Cutting a 15-site piece of the square lattice into fragments: lower bounds in the extended Hubbard model

The sites, with one orbital each, lie on a square grid:

         1
 2   3   4   5   6
 7   8       9  10  11
12  13          14  15

The 18 nearest-neighbour bonds are 2–3–4–5–6, 7–8, 9–10–11, 12–13, 14–15, 1–4, 2–7, 3–8, 5–9, 6–10, 7–12, 8–13, 10–14 and 11–15. The Hamiltonian is H = −t Σ hᵢⱼ + U Σ nᵢ↑nᵢ↓ + V Σ (nᵢ − 1)(nⱼ − 1), where hᵢⱼ = Σσ (c†ᵢσ cⱼσ + h.c.) hops along a bond. Here t = 1, U = 6 and V = 3 on the bonds, so energies are in units of t.

We bound E₀, the lowest energy of this finite lattice model with 13 electrons, using interacting pieces of at most six sites.

Bounds are rounded outwards (lower ones down, upper ones up, after a tiny safety margin that can shift even round values). Gaps and percentages come from the printed numbers.

From above, the best determinant found gives −20.483 and a matrix-product state of bond dimension 200 gives E₀ ≤ −20.601, with a hopping energy of −10.3. For a lower bound, put xᵢ = nᵢ − 1 and qᵢ = xᵢ²/2. Since Σxᵢ = −2, the on-site terms equal 6Σqᵢ − 6, and any multiple μ(Σxᵢ + 2) can be subtracted. If H is cut into pieces, E₀ is at least the sum of their lowest eigenvalues, each taken over all electron numbers N and spins S (Anderson's bound).

Start with the bonds. Each term is shared equally among those of the 18 pieces that contain it. Here μ = −4.8, which leaves a constant of 3.6. Like pieces share a row.

piece | how many | N, S | energy ≥
−h₁₄ + 6q₁ + 2q₄ + 4.8x₁ + 1.6x₄ + 3x₁x₄ | 1 | 2, 0 | −2.950
−h₂₃ + 3q₂ + 2q₃ + 2.4x₂ + 1.6x₃ + 3x₂x₃ | 6 | 2, 0 | −2.456
−h₃₄ + 2(q₃ + q₄) + 1.6(x₃ + x₄) + 3x₃x₄ | 4 | 2, 0 | −2.562
−h₆,₁₀ + 3q₆ + 1.5q₁₀ + 2.4x₆ + 1.2x₁₀ + 3x₆x₁₀ | 4 | 2, 0 | −2.845
−h₁₁,₁₅ + 3(q₁₁ + q₁₅) + 2.4(x₁₁ + x₁₅) + 3x₁₁x₁₅ | 3 | 2, 0 | −2.001

So E₀ ≥ 3.6 − 2.950 − 6×2.456 − 4×2.562 − 4×2.845 − 3×2.001 = −41.717. The pieces' ground states disagree: ⟨q₁₁⟩ is 0.250 in {11, 15} but 0.364 in {10, 11} (the symmetry-averaged trial state has 0.428). Moving a little of a term to the piece where it contributes the higher energy raises the sum.

The next table tunes the shares, then adds a free-electron piece that spans the whole graph (its minimum is −Σ|one-electron levels|), and then lets overlapping pieces trade terms Sᵢ·Sⱼ, xᵢxⱼ and longer hops that cancel in the sum. Each entry has its own tuned μ. A piece that lies inside a larger one is dropped. A linking piece is a bond that those rings miss, with its neighbours if that makes at most six.

pieces | how many | sites in each | equal | tuned | free piece | trades | gap/hopping energy | seconds
bonds | 18 | 2 | −41.629 | −39.592 | −28.703 | −28.703 | 79% | 1.6
stars (a site and its neighbours) | 14 | 3–5 | −25.354 | −22.119 | −22.119 | −21.783 | 11% | 4.1
connected triples | 29 | 3 | −29.350 | −25.340 | −24.672 | −24.033 | 33% | 6.1
squares with linking pieces | 6 | 4–6 | −23.753 | −21.905 | −21.704 | −21.620 | 9.9% | 11
connected sets of four | 40 | 4 | −29.309 | −21.438 | −21.420 | −21.179 | 5.6% | 36
fused squares (joined in pairs where they share a bond) with linking pieces | 5 | 4–6 | −23.209 | −21.060 | −20.898 | −20.854 | 2.5% | 18
bonds with all their neighbours | 7 | 5–6 | −23.474 | −20.769 | −20.769 | −20.667 | 0.64% | 62

For the bonds with all their neighbours, the three steps remove 94%, 0% and 4% of the equal shares' gap. The connected sets of four end above the squares with linking pieces, although the latter have up to six sites.

Here is a whole certificate on the bonds with all their neighbours, with the shares from the column “tuned” rounded. Here μ = −2.13, which leaves a constant of −1.74. A piece's slack is its mean in the trial state less its bound.

piece | copies | N, S | energy ≥ | slack
−0.64h₁₄ − 0.41h₂₃ − 0.8h₃₄ − 0.32h₃₈ − 0.37h₄₅ + 3.68q₁ + 0.94q₂ + 3.03q₃ + 3.19q₄ + 0.49q₅ + 0.58q₈ + 1.19x₁ − 0.42x₂ − 0.78x₃ + 1.62x₄ + 0.46x₅ − 0.45x₈ + 1.67x₁x₄ + 1.09x₂x₃ + 2.26x₃x₄ + 0.91x₃x₈ + 0.76x₄x₅ | 1 | 6, 0 | −2.711 | 0.075
−0.36h₁₄ − 0.2h₃₄ − 0.4h₄₅ − 0.16(h₅₆ + h₅₉) + 2.32q₁ + 0.45q₃ + 2.1q₄ + 1.27q₅ + 0.49(q₆ + q₉) + 0.94x₁ + 0.42x₃ + 1.26x₄ − 0.07x₅ − 0.05(x₆ + x₉) + 1.33x₁x₄ + 0.73x₃x₄ + 0.99x₄x₅ + 0.43(x₅x₆ + x₅x₉) | 1 | 5, 1/2 | −1.349 | 0.022
0.01(q₂ + q₈) + 0.02q₃ − 0.01x₃ + 0.01(x₂x₃ + x₃x₄ + x₃x₈) | 1 | 2, 0 | −0.021 | 0.006
−0.59h₂₃ − (h₂₇ + h₇₈ + h₇,₁₂ + h₈,₁₃ + h₁₂,₁₃) − 0.68h₃₈ + 5.05q₂ + 2.5q₃ + 6(q₇ + q₁₂ + q₁₃) + 5.41q₈ + 2.55x₂ + 2.5x₃ + 2.13(x₇ + x₁₂ + x₁₃) + 2.58x₈ + 1.9x₂x₃ + 3(x₂x₇ + x₇x₈ + x₇x₁₂ + x₈x₁₃ + x₁₂x₁₃) + 2.08x₃x₈ | 1 | 5, 1/2 | −6.087 | 0.013
−0.23h₄₅ − 0.71(h₅₆ + h₅₉) − 0.4(h₆,₁₀ + h₉,₁₀) + 0.71q₄ + 3.82q₅ + 3.09(q₆ + q₉) + 1.19q₁₀ − 0.75x₄ + 1.25x₅ + 2.06(x₆ + x₉) + 0.97x₁₀ + 1.25x₄x₅ + 2.2(x₅x₆ + x₅x₉) + 1.01(x₆x₁₀ + x₉x₁₀) | 1 | 4, 0 | −3.605 | 0.042
−0.13(h₅₆ + h₅₉) − 0.1(h₆,₁₀ + h₉,₁₀) + 0.42q₅ + 0.87(q₆ + q₉) + 0.34q₁₀ + 0.49x₅ + 0.74(x₆ + x₉) + 0.47x₁₀ − 0.01(x₁₁ + x₁₄) + 0.37(x₅x₆ + x₅x₉ + x₆x₁₀ + x₉x₁₀) + 0.01(x₁₀x₁₁ + x₁₀x₁₄) | 1 | 7, 1/2 | −0.900 | 0.024
−0.5(h₆,₁₀ + h₉,₁₀) − (h₁₀,₁₁ + h₁₀,₁₄ + h₁₁,₁₅ + h₁₄,₁₅) + 1.55(q₆ + q₉) + 4.47q₁₀ + 6(q₁₁ + q₁₄ + q₁₅) − 0.62(x₆ + x₉) + 0.69x₁₀ + 2.14(x₁₁ + x₁₄) + 2.13x₁₅ + 1.62(x₆x₁₀ + x₉x₁₀) + 2.99(x₁₀x₁₁ + x₁₀x₁₄) + 3(x₁₁x₁₅ + x₁₄x₁₅) | 1 | 4, 0 | −4.407 | 0.036

So E₀ ≥ −1.74 − 2.711 − 1.349 − 0.021 − 6.087 − 3.605 − 0.900 − 4.407 = −20.820. The slacks add up to 0.218, which is this certificate's gap up to rounding, and 34% of that lies in the piece on {1, 2, 3, 4, 5, 8}. The best entry in the table of all the cuts gives −20.667 ≤ E₀ ≤ −20.601.